Two-sided bounds on the ionization energies of chloroform

Chloroform, CHCl₃, has the SMILES ClC(Cl)Cl, whose order numbers its heavy atoms. The conformer taken has these (x, y, z) in Å and their images under x → −x: Cl1 (1.45, −0.44, −0.84), C2 (0, 0.11, 0), Cl4 (0, −0.44, 1.67), H on C2 (0, 1.20, 0). Ĥ is the Coulomb Hamiltonian of 8 electrons (50 more are frozen) in 8 orbitals: 17a′² 10a″² 18a′² 11a″² of Hartree–Fock (RHF) in cc-pVDZ, and the span of their 4 most occupied MP2 natural virtuals. Its rounded integrals define a finite-basis problem, not the continuum one. Energies are in eV, with totals counted from E(RHF) = −1416.938 Eh. The Fock levels are 17a′ −12.70 (44% on Cl4), 10a″ −12.69, 18a′ −12.65 (30% on Cl4), 11a″ −12.22, 19a′ 11.03, 20a′ 19.66, 12a″ 19.68 and 13a″ 25.85. Percentages are uncertified weights of orbitals on atoms and, below, of vectors in excitations i → a of the RHF determinant (only the largest are listed).

ψ is the lowest of 900 ¹A′ states (in Cs). Bound the vertical ionization energies I₁ ≤ I₂ ≤ …, counted within each symmetry, to ²A″ and ²A′ states of CHCl₃⁺ in the same orbitals, with trial spaces of up to n + 1 holes and n particles (1h, 2h1p, …) and sharp floors under higher levels. Bounds are rounded outwards. Widths are taken from the printed bounds; other table entries, intermediate steps and diagnostics use unrounded values.

As exceptions, the intervals for I + ε and comparisons between bounds come from the printed numbers. In the tables, the Ritz value θ₁ is an upper bound, and so is rounded up.

A converged Temple bound fixes ψ's energy at −0.3023. Counted from there, Ritz values θ_j are upper bounds on I_j. Let W be the Gram matrix of their residuals, with W₁₁ = σ₁². Let β_m be level m + 1, rounded down after an untimed diagonalization and proved by a Cholesky factorization, so that I_(m+1) ≥ β_m. If θ_m < β_m, the eigenvalues of the m×m matrix θ_j δ_jk − W_jk/√((β_m − θ_j)(β_m − θ_k)) are lower bounds on I₁ to I_m (Lehmann; Temple for m = 1).

²A″ has 1176 states, beginning with 99% 11a″ hole, 99% 10a″ hole, 73% 18a′ 11a″ → 19a′ and 49% 17a′ 11a″ → 19a′, and β₁ = 12.62, β₂ = 27.48 and β₃ = 27.55. The bare 11a″ hole has θ = 12.221 + 0.302, and 23% of its variance is from 2h1p terms; its largest part is 12% 17a′ 10a″ → 19a′. At 3h2p, θ₁ = 12.139, θ₂ = 12.630, W₁₁ = 0.1466, W₂₂ = 0.1449 and |W₁₂| = 0.005808. Temple gives I₁ ≥ 12.139 − 0.1466/(12.62 − 12.139) ≈ 11.83. For m = 2 the diagonal is 12.139 − 0.1466/15.341 = 12.13 and 12.630 − 0.1449/14.850 = 12.62, and the coupling 0.005808/√(15.341×14.850) = 0.000385, so I₁ ≥ 12.12 and I₂ ≥ 12.62.
space | size | ms | θ₁ | σ₁ | I₁ ≥ (m = 1) | I₁ ≥ (m = 2) | I₁ ≥ (m = 3) | I₂ without β₁
1h | 2 | 2 | 12.53 | 3.86 | −141 | 11.52 | – | [12.02, 13.00]
2h1p | 34 | 2 | 12.37 | 3.31 | −29.78 | 11.63 | – | [12.13, 12.83]
3h2p | 206 | 3 | 12.1388 | 0.383 | 11.8341 | 12.1292 | – | [12.6207, 12.6305]
4h3p | 588 | 20 | 12.1376 | 0.243 | 12.0154 | 12.1336 | 12.1336 | [12.6259, 12.6291]
5h4p | 970 | 82 | 12.1370 | 0.0122 | 12.1365 | 12.1368 | 12.1368 | [12.6285, 12.6286]
At 1h, m = 2 is 150 times as tight as Temple.

²A′ has 1176 states, beginning with 98% 18a′ hole, 98% 17a′ hole, 47% 11a″² → 19a′ and 50% 10a″ 11a″ → 19a′, and β₁ = 12.63, β₂ = 27.28 and β₃ = 27.53. The bare 18a′ hole has θ = 12.647 + 0.302, and 16% of its variance is from 2h1p terms; its largest part is 9.4% 10a″ 18a′ 11a″ → 12a″ 13a″. At 3h2p, Temple gives I₁ ≥ 12.581 − 0.4203²/(12.63 − 12.581) ≈ 8.9.
space | size | ms | θ₁ | σ₁ | I₁ ≥ (m = 1) | I₁ ≥ (m = 2) | I₁ ≥ (m = 3) | I₂ without β₁
1h | 2 | 2 | 12.95 | 3.99 | – | 11.83 | – | [11.99, 13.01]
2h1p | 34 | 2 | 12.84 | 3.59 | – | 11.93 | −63.23 | [12.11, 12.85]
3h2p | 206 | 4 | 12.581 | 0.420 | 8.981 | 12.568 | −15.231 | [12.624, 12.636]
4h3p | 588 | 19 | 12.5797 | 0.282 | 11.0001 | 12.5741 | 12.5742 | [12.6303, 12.6337]
5h4p | 970 | 76 | 12.5789 | 0.0175 | 12.5728 | 12.5787 | 12.5787 | [12.6331, 12.6332]
At 4h3p, m = 3 is 290 times as tight as Temple. At 3h2p, m = 3 is 7.7 times looser than Temple.

The best bounds, including those from β, compare with Koopmans' theorem (ε is the Fock level, as rounded) as follows, for the distinct tabulated levels enclosed to within 2 eV:
state | largest part | I | width/I | Koopmans' −ε | I + ε
1 ²A″ | 99% 11a″ hole | [12.1368, 12.1370] | 0.0016% | 12.22 | [−0.0832, −0.0830]
1 ²A′ | 98% 18a′ hole | [12.5787, 12.5789] | 0.0016% | 12.65 | [−0.0713, −0.0711]
2 ²A″ | 99% 10a″ hole | [12.6285, 12.6286] | 0.00079% | 12.69 | [−0.0615, −0.0614]
2 ²A′ | 98% 17a′ hole | [12.6331, 12.6332] | 0.00079% | 12.70 | [−0.0669, −0.0668]